A particle in a polyomino of 16 squares with four partitions

A B C · ·
D E F G H
I J K L M
N O P · ·

A to P are unit squares. Walls of zero thickness stand between A and D, between D and E, between F and G and between I and J. Bound the lowest eigenvalue λ of the continuum −∇² in the lettered region, with ψ = 0 on its walls. Then bound the probabilities of some well-occupied squares.

Bounds, including those on probabilities, are rounded outwards (lower ones down, upper ones up). Gaps and the probabilities' ranges come from the printed bounds.

Enlarging the region lowers λ, so the enclosing 5×4 box gives λ ≥ π²(1/25 + 1/16) ≥ 1.011. Rounding it into a disc of the same area 16 also lowers it (Faber–Krahn), so λ ≥ 2.4048²π/16 ≥ 1.135. Along a wall-to-wall chord of length ℓ, the kinetic energy is at least π²/ℓ² per unit probability. Summed over the axis-parallel chords through a point, 1/ℓ² is 1/16 + 1/16 = 1/8 in J and K; 1/16 + 1/9 = 25/144 in B, C, O and P; 1/9 + 1/9 = 2/9 in N; 1/16 + 1/4 = 5/16 in E, F, L and M; 1/4 + 1/4 = 1/2 in G and H; 1/9 + 1 = 10/9 in A, D and I. So λ ≥ π²/8 ≥ 1.233.

The inscribed 2×4 rectangle BCEFJKOP gives λ ≤ 5π²/16 ≤ 3.085. A better trial state mixes the normalized ground states of four rectangles, each extended by zero: u₁ on BCEFJKOP (2×4, level 3.085), u₂ on JKLM (4×1, level 10.49), u₃ on ABC (3×1, level 10.97) and u₄ on NOP (3×1, level 10.97). Where they overlap, (∫uᵢuⱼ, ∫∇uᵢ·∇uⱼ) is (0.347, 0.430) for u₁u₂; (0.194, 0.334) for u₁u₃ and u₁u₄. These are rounded to the safe side, and ψ = 20u₁ + 2u₂ + u₃ + u₄ has ∫ψ² ≥ 449.28 and ∫|∇ψ|² ≤ 1359.02, so λ ≤ 3.025.

Hersch's method gives each shared edge its own number p, and adds p∫ψ² over that edge to the energy on one side and −p∫ψ² on the other, which changes nothing in total. Each square then separates into intervals with these Robin coefficients at their ends (∞ at walls), and λ is at least the lowest square's level. The table gives each interval's two coefficients and its ground state, with rounded constants and coordinates measured within the square, and adds up the exact levels, each rounded down.

square | x ends: ground state | y ends: ground state | level ≥
A | (∞, −2.7): sinh(2.67x) | (∞, ∞): sin(πy) | −7.153 + 9.869 = 2.716
B | (2.7, 0.1): sin(1.23x + 0.43) | (−0.6, ∞): sin(1.05(1−y)) | 1.502 + 1.108 = 2.610
C | (−0.1, ∞): sin(1.50(1−x)) | (−0.9, ∞): sin(0.542(1−y)) | 2.263 + 0.294 = 2.557
D | (∞, ∞): sin(πx) | (−2.7, ∞): sinh(2.67(1−y)) | 9.869 − 7.153 = 2.716
E | (∞, −0.1): sin(1.50x) | (−0.2, 0.6): cos(0.497y + 0.38) | 2.263 + 0.246 = 2.509
F | (0.1, ∞): sin(1.63(1−x)) | (−0.5, 0.9): sinh(0.210(1−y) + 0.24) | 2.663 − 0.045 = 2.618
G | (∞, 1.1): sin(2.06x) | (−1.5, ∞): sinh(1.29(1−y)) | 4.247 − 1.659 = 2.588
H | (−1.1, ∞): sinh(0.553(1−x)) | (0.3, ∞): sin(1.74(1−y)) | −0.307 + 3.032 = 2.725
I | (∞, ∞): sin(πx) | (−2.7, 2.7): exp(−2.7y) | 9.869 − 7.290 = 2.579
J | (∞, −0.2): sin(1.43x) | (0.3, 0.2): cos(0.691y − 0.41) | 2.050 + 0.477 = 2.527
K | (0.2, 1.4): cos(1.09x − 0.18) | (1.1, 0.5): cos(1.16y − 0.76) | 1.189 + 1.353 = 2.542
L | (−1.4, 0.7): cosh(1.45(1−x) + 0.52) | (∞, 1.5): sin(2.17y) | −2.116 + 4.728 = 2.612
M | (−0.7, ∞): sin(0.921(1−x)) | (∞, −0.3): sin(1.35y) | 0.847 + 1.829 = 2.676
N | (∞, −1.9): sinh(1.80x) | (∞, 2.7): sin(2.41y) | −3.236 + 5.819 = 2.583
O | (1.9, −0.2): sin(0.908x + 0.45) | (∞, −0.3): sin(1.35y) | 0.824 + 1.829 = 2.653
P | (0.2, ∞): sin(1.69(1−x)) | (∞, −1.1): sinh(0.553y) | 2.851 − 0.307 = 2.544

Hence λ ≥ 2.509, set by E. Subdividing tightens this. Each row below uses the optimal p on its grid for the lower bound, and Rayleigh–Ritz with piecewise biquadratic functions for the upper one. Graded parts grow as 1:3:5:… from both ends.

parts per side | numbers p | functions | lower | upper | gap/upper | time
1 | 19 | 39 | 2.565 | 2.858 | 10% | 5 ms
2 equal | 102 | 205 | 2.657 | 2.819 | 5.7% | 20 ms
4 equal | 460 | 921 | 2.720 | 2.803 | 3.0% | 30 ms
8 equal | 1944 | 3889 | 2.754 | 2.795 | 1.5% | 0.1 s
8 graded | 1944 | 3889 | 2.771 | 2.790 | 0.68% | 0.1 s
16 graded | 7984 | 15969 | 2.7826 | 2.7881 | 0.20% | 0.8 s

The certificate's 2.509 closes 82% of the gap between the chords' 1.233 and the upper bound 2.7881.

Add a potential ±v where the ground state has probability P. As a trial state it gives λ(±v) ≤ λ ± vP, so with λ ≤ 2.7881, Hersch's lower bounds on λ(+v) and λ(−v) confine P.

place | v | λ(+v) ≥ | λ(−v) ≥ | proved range of P | best trial state
K | 0.5 | 2.9032 | 2.6418 | 23.0% to 29.3% | 26.0%
J | 0.5 | 2.8717 | 2.6779 | 16.7% to 22.1% | 19.4%
F | 0.5 | 2.8614 | 2.6877 | 14.6% to 20.1% | 17.4%
E | 0.5 | 2.8554 | 2.6934 | 13.4% to 19.0% | 16.3%